Exactly solvable pieces for the mixed-spin (3/2, 1/2) Heisenberg model on a bond-depleted body-centred cubic lattice, J = (1/4, 1, 1)

Spins 3/2 (A sites) and 1/2 (B sites) sit on an infinite body-centred cubic lattice with 1/16 of its bonds removed. Its 3D cell has four sites (A1 to A3, B), and A2(0,−1,0) is A2 shifted by (0,−1,0) cells. Each cell's 15 bonds form three symmetry classes:
class 1, J₁ = 1/4: A1–A2(0,−1,0), A1–A2(1,−1,1), A1–A3, A1–A3(0,−1,1), A2–A3, A2–A3(−1,1,0) (making a connected net)
class 2, J₂ = 1: A1–B, A1–B(1,−1,0), A2–B, A2–B(0,1,−1), A3–B(1,0,0), A3–B(0,0,−1) (making separate nets)
class 3, J₃ = 1: A1–A1(1,0,0), A2–A2(1,0,0), A3–A3(1,0,0) (making chains)
H = Σ J Sᵢ·Sⱼ counts each bond once, with ħ = 1. Bound the ground-state energy per site, e.

Decimal bounds are rounded outwards (lower ones down, upper ones up). Gaps and percentages come from the printed numbers.

Let cₖ be the mean of ⟨S·S⟩ over class k. The classes have 3/2, 3/2 and 3/4 bonds per site, so e = (3/8)c₁ + (3/2)c₂ + (3/4)c₃. An operator inequality on a small piece, averaged over its symmetry copies, constrains c₁, c₂ and c₃ in any state. Minimizing e under such constraints gives a lower bound. A piece's sites are numbered as listed, and a sum of spins shares its letter with its quantum number.

Single bonds allow −15/4 ≤ c₁, c₃ ≤ 9/4 for spins 3/2 and 3/2 and −5/4 ≤ c₂ ≤ 3/4 for spins 1/2 and 3/2, so e ≥ −195/32, with the optimum c = (−15/4, −5/4, −15/4).

Stars.
(a) On the four-arm star {A1, B, B(1,−1,0), A1(1,0,0), A1(−1,0,0)}, K = S₂+S₃+S₄+S₅ and T = S₁+K give S₁·K = (1/2)T(T+1) − (1/2)K(K+1) − 15/8, with minimum −15/2 at (K, T) = (4, 5/2) (next −6 at (3, 3/2), then −9/2 at (2, 1/2)). Its bonds 1–2, 1–3 (class 2) and 1–4, 1–5 (class 3) give 2c₂ + 2c₃ ≥ −15/2, which the last optimum's −10 violates.
(b) On the six-arm star {B, A1, A2, A3(−1,0,0), A3(0,0,1), A1(−1,1,0), A2(0,−1,1)}, K = S₂+…+S₇ and T = S₁+K give S₁·K = (1/2)T(T+1) − (1/2)K(K+1) − 3/8, with minimum −5 at (K, T) = (9, 17/2) (next −9/2 at (8, 15/2), then −4 at (7, 13/2)). Its six bonds of class 2 give 6c₂ ≥ −5, which the last optimum's −15/2 violates.
(c) On the eight-arm star {A1, B, B(1,−1,0), A3, A1(1,0,0), A1(−1,0,0), A2(0,−1,0), A3(0,−1,1), A2(1,−1,1)}, K = S₂+…+S₉ and T = S₁+K give S₁·K = (1/2)T(T+1) − (1/2)K(K+1) − 15/8, with minimum −33/2 at (K, T) = (10, 17/2) (next −15 at (9, 15/2), then −27/2 at (8, 13/2)). Its bonds 1–4, 1–7, 1–8, 1–9 (class 1), 1–2, 1–3 (class 2) and 1–5, 1–6 (class 3) give 4c₁ + 2c₂ + 2c₃ ≥ −33/2, which the last optimum's −25 violates.
By (a), (b) and (c), e = (9/32)(2c₂ + 2c₃) + (1/8)(6c₂) + (3/32)(4c₁ + 2c₂ + 2c₃) ≥ −135/64 − 5/8 − 99/64 = −137/32, now at c = (−9/4, −5/6, −35/12).

Complete multipartite pieces.
(d) On the square {B, A3, A1, A3(−1,0,0)} (opposite corners first), K = S₁+S₂, L = S₃+S₄ and T = K+L give K·L = (1/2)T(T+1) − (1/2)L(L+1) − (1/2)K(K+1), with minimum −8 at (K, L, T) = (2, 3, 1) (next −6 at (2, 2, 0) and (2, 3, 2)). Its bonds 2–3 (class 1), 1–3, 1–4 (class 2) and 2–4 (class 3) give c₁ + 2c₂ + c₃ ≥ −8, which the last optimum's −41/6 satisfies.
They gain nothing, as c = (−9/4, −5/6, −35/12) still satisfies all 9 inequalities kept for these pieces. The others aren't listed here.

Trial states give upper bounds.
Put A3 and B down and A1 and A2 up, reversing with each step along the first, second or third axis. Then 6 of 6, 6 of 6 and 3 of 3 bonds are antiparallel, so c = (−9/4, −3/4, −9/4) and e ≤ −117/32 = −3.65625.
On each antiparallel bond of class 2 or 3, with i up and j down, now apply exp(−2iθ SˣᵢSʸⱼ), and write s = sin θ, u = cos θ. These gates commute, and a partner of spin S shortens a site's mean spin by u^(2S). Summing 2S over a site's partners gives m = 8 (A1, A2, A3) and 18 (B). With g = uᵐ⁻¹, a gated bond's ⟨S·S⟩ is multiplied by gᵢgⱼ + s(gᵢ + gⱼ), and any other's by u^(2S) for each partner that its ends don't share:
  c₁ = −(9/4)u¹⁶
  c₂ = −(3/4)u²⁴ − (3/4)su⁷ − (3/4)su¹⁷
  c₃ = −(9/4)u¹⁴ − (9/2)su⁷
At s = 0.08, c ≈ (−2.1373, −0.8099, −2.5031) and e ≤ −3.8936.

Each row keeps the pieces above it, except in the last column. Gaps run from the exact fractions above to the −3.8936 of the gated state, relative to its magnitude.
pieces added | inequalities kept for these pieces (the strongest for each left side) | e ≥ | gap | e ≥ from these and single bonds
single bonds | 6 | −6.0938 | 57% | −6.0938
stars | 18 | −4.2813 | 10% | −4.2813
complete multipartite pieces | 9 | −4.2813 | 10% | −5.3438
The last column also rests on:
  for complete multipartite pieces, e = (3/4)c₂ + (3/8)c₃ + (3/8)(c₁ + 2c₂ + c₃) ≥ −15/16 − 45/32 − 3 = −171/32
Of the inequalities kept in all rows together, 23 aren't printed above, as no bound in the table needs them.

So −4.2813 ≤ e ≤ −3.8936. The gated state leaves slack 0.8740 in (a), 0.1406 in (b) and 1.3248 in (c). Multiplied by 9/32, 1/8 and 3/32, that is 63%, 5% and 32% of the gap of 0.3877. With e ≤ −3.8936, the inequalities above force −2.595 ≤ c₁ ≤ −1.216; −0.834 ≤ c₂ ≤ −0.316; −3.434 ≤ c₃ ≤ −2.227.

Varying J₃ alone also uses:
  4c₁ + 2c₂ ≥ −12, from equal weights on the six-arm star {A1, B, B(1,−1,0), A3, A2(0,−1,0), A3(0,−1,1), A2(1,−1,1)}
The bound is then a broken line:
J₃ | optimal c | e ≥
0 to 1/4 | (−31/12, −5/6, −9/4) | −71/32 − (27/16)J₃
1/4 to 2 | (−9/4, −5/6, −35/12) | −67/32 − (35/16)J₃